TM gap above band 4 of a square photonic crystal of square rods, with plane group p4mm

Light in the plane of an infinite crystal obeys −∇²E = (2πν)² εE, for the field perpendicular to the plane, where ν is 1 over the vacuum wavelength. The cell is spanned by perpendicular vectors of length 1. With centres in fractional coordinates, ε = 12 in squares of side 0.18 (parallel to the axes) centred at (1/4, 1/4), (1/4, 3/4), (3/4, 1/4) and (3/4, 3/4); ε = 12 in a square of side 0.14 (parallel to the axes) centred at (0, 0); and ε = 1 elsewhere. Bound max ν₄(k) and min ν₅(k) over the Brillouin zone.

Bounds, including that on |k|, are rounded outwards (lower ones down, upper ones up). So are the percentages that bound gap/midgap, which come from the printed bounds on ν.

Wave vectors are listed in the reciprocal basis, so exp(2πi G·r) is periodic for integers G = (h, j), and |G|² = h² + j². The squares fill f = 4×0.18² ≈ 0.1296 and 0.14² ≈ 0.01960 of the cell. So ε has mean 2.641 and Fourier coefficients 11 × Σ f F S, where F is the product of sin x/x at x = π × side × each Cartesian component of G, and S is the mean of exp(−2πi G·r) over the centres. These are the first few, with each entry calculated from unrounded values:

G | G² | F | S | coefficient
(1, 0) | 1 | 0.948, 0.968 | 0, 1 | 0.209
(1, 1) | 2 | 0.898, 0.937 | 0, 1 | 0.202
(2, 0) | 4 | 0.800, 0.876 | −1, 1 | −0.952
(2, 1) | 5 | 0.758, 0.848 | 0, 1 | 0.183
(2, 2) | 8 | 0.640, 0.767 | 1, 1 | 1.078
(3, 0) | 9 | 0.585, 0.734 | 0, 1 | 0.158
(3, 1) | 10 | 0.554, 0.711 | 0, 1 | 0.153

Write [g] for a function's matrix in the kept plane waves. Ritz's method, with [ε], gives upper bounds. By Cauchy–Schwarz, multiplication by a positive g is at least the operator that is [1/g]⁻¹ on those waves and 0 on the rest. Apply that to g = c − ε, with a constant c > 12. The omitted waves then decouple and see ε = c. So replacing [ε] by c − [1/g]⁻¹ gives lower bounds, so long as each omitted wave has |k + G|² ≥ cν².

Symmetry and time reversal leave 1/8 of the zone, a triangle with corners Γ = (0, 0), X = (1/2, 0) and M = (1/2, 1/2). There |k| ≤ 0.7072, so c = (least omitted |G| − 0.7072)²/0.7², rounded down, serves up to ν = 0.7. Where a coarse search puts the edges:

waves | next G² | c | ν₄ at Γ | ν₅ at Γ | time
13 | 5 | 4.77 | ≤ 0.597, no lower bound | ≤ 0.636, no lower bound | 3 ms
45 | 16 | 22.1 | [0.532, 0.565] | [0.551, 0.608] | 6 ms
137 | 45 | 73.4 | [0.5553, 0.5599] | [0.5913, 0.5970] | 24 ms
349 | 113 | 200 | [0.55838, 0.55925] | [0.5950, 0.5965] | 0.3 s

With 349 waves, the symmetry points and corners have:

k | vacuum ν² | ν₄ | ν₅
Γ | 0, 1 (×4) | [0.558, 0.560] | [0.595, 0.597]
X | 1/4 (×2), 5/4 (×4) | [0.516, 0.518] | [0.629, 0.632]
M | 1/2 (×4), 5/2 (×8) | [0.411, 0.413] | [0.654, 0.656]

The quadratic form is convex in k. So on a triangle, the top Ritz value in the centre's four lowest states is greatest at a corner, and bounds ν₄ from above. Five triangles give ν₄ ≤ 0.5624:

corners | its ν there
Γ, (1/8, 0), (1/8, 1/8) | 0.5624, 0.5571, 0.5552
(1/8, 0), (1/4, 0), (1/8, 1/8) | 0.5572, 0.5490, 0.5548
(1/8, 1/8), (1/4, 0), (1/4, 1/4) | 0.5541, 0.5532, 0.5338
(1/4, 0), X, (1/4, 1/4) | 0.5526, 0.5280, 0.5376
(1/4, 1/4), X, M | 0.5329, 0.5611, 0.4417

For ν₅, take the lower-bound form, replace it by its tangent in k at the centre, and add a large penalty, of rank four, on its own four lowest states there. The least eigenvalue is then at most ν₅², and concave in k, so it's least at a corner. Five triangles give ν₅ ≥ 0.5892:

corners | its ν there
Γ, (1/8, 0), (1/8, 1/8) | 0.5892, 0.6001, 0.6044
(1/8, 0), (1/4, 0), (1/8, 1/8) | 0.6005, 0.6125, 0.6044
(1/8, 1/8), (1/4, 0), (1/4, 1/4) | 0.6068, 0.6063, 0.6276
(1/4, 0), X, (1/4, 1/4) | 0.6102, 0.6211, 0.6210
(1/4, 1/4), X, M | 0.6278, 0.6042, 0.6433

Now bisect the worst cell repeatedly, each half keeping its parent's bound if that is better.

triangles | max ν₄ ≤ | min ν₅ ≥ | gap/midgap ≥ | time
1 + 1 | 0.6121 | 0.5426 | not proved | 0.1 s
5 + 5 | 0.5624 | 0.5892 | 4.6% | 0.6 s
20 + 20 | 0.5593 | 0.5950 | 6.1% | 2.7 s

So 0.5593 < ν < 0.5950 has no TM mode. Conversely ν₄ ≥ 0.55838 at Γ and ν₅ ≤ 0.5965 there too, which encloses both edges and limits the ratio to 6.7%. Before rounding, the cutoff's uncertainty in those two levels makes up nearly all of the enclosures' combined width. Those two Ritz states hold 94% and 81% of their electric energy where ε = 12.

TE modes fill this gap: band 2 runs from below 0.445 at X to above 0.699 at Γ.

With 145 waves and other sizes:

side | max ν₄ | min ν₅
0.15, 0.11 | [0.611, 0.620] | [0.671, 0.683]
0.17, 0.13 | [0.570, 0.578] | [0.613, 0.623]
0.19, 0.15 | [0.537, 0.545] | [0.565, 0.574]
0.21, 0.17 | [0.511, 0.517] | [0.525, 0.533]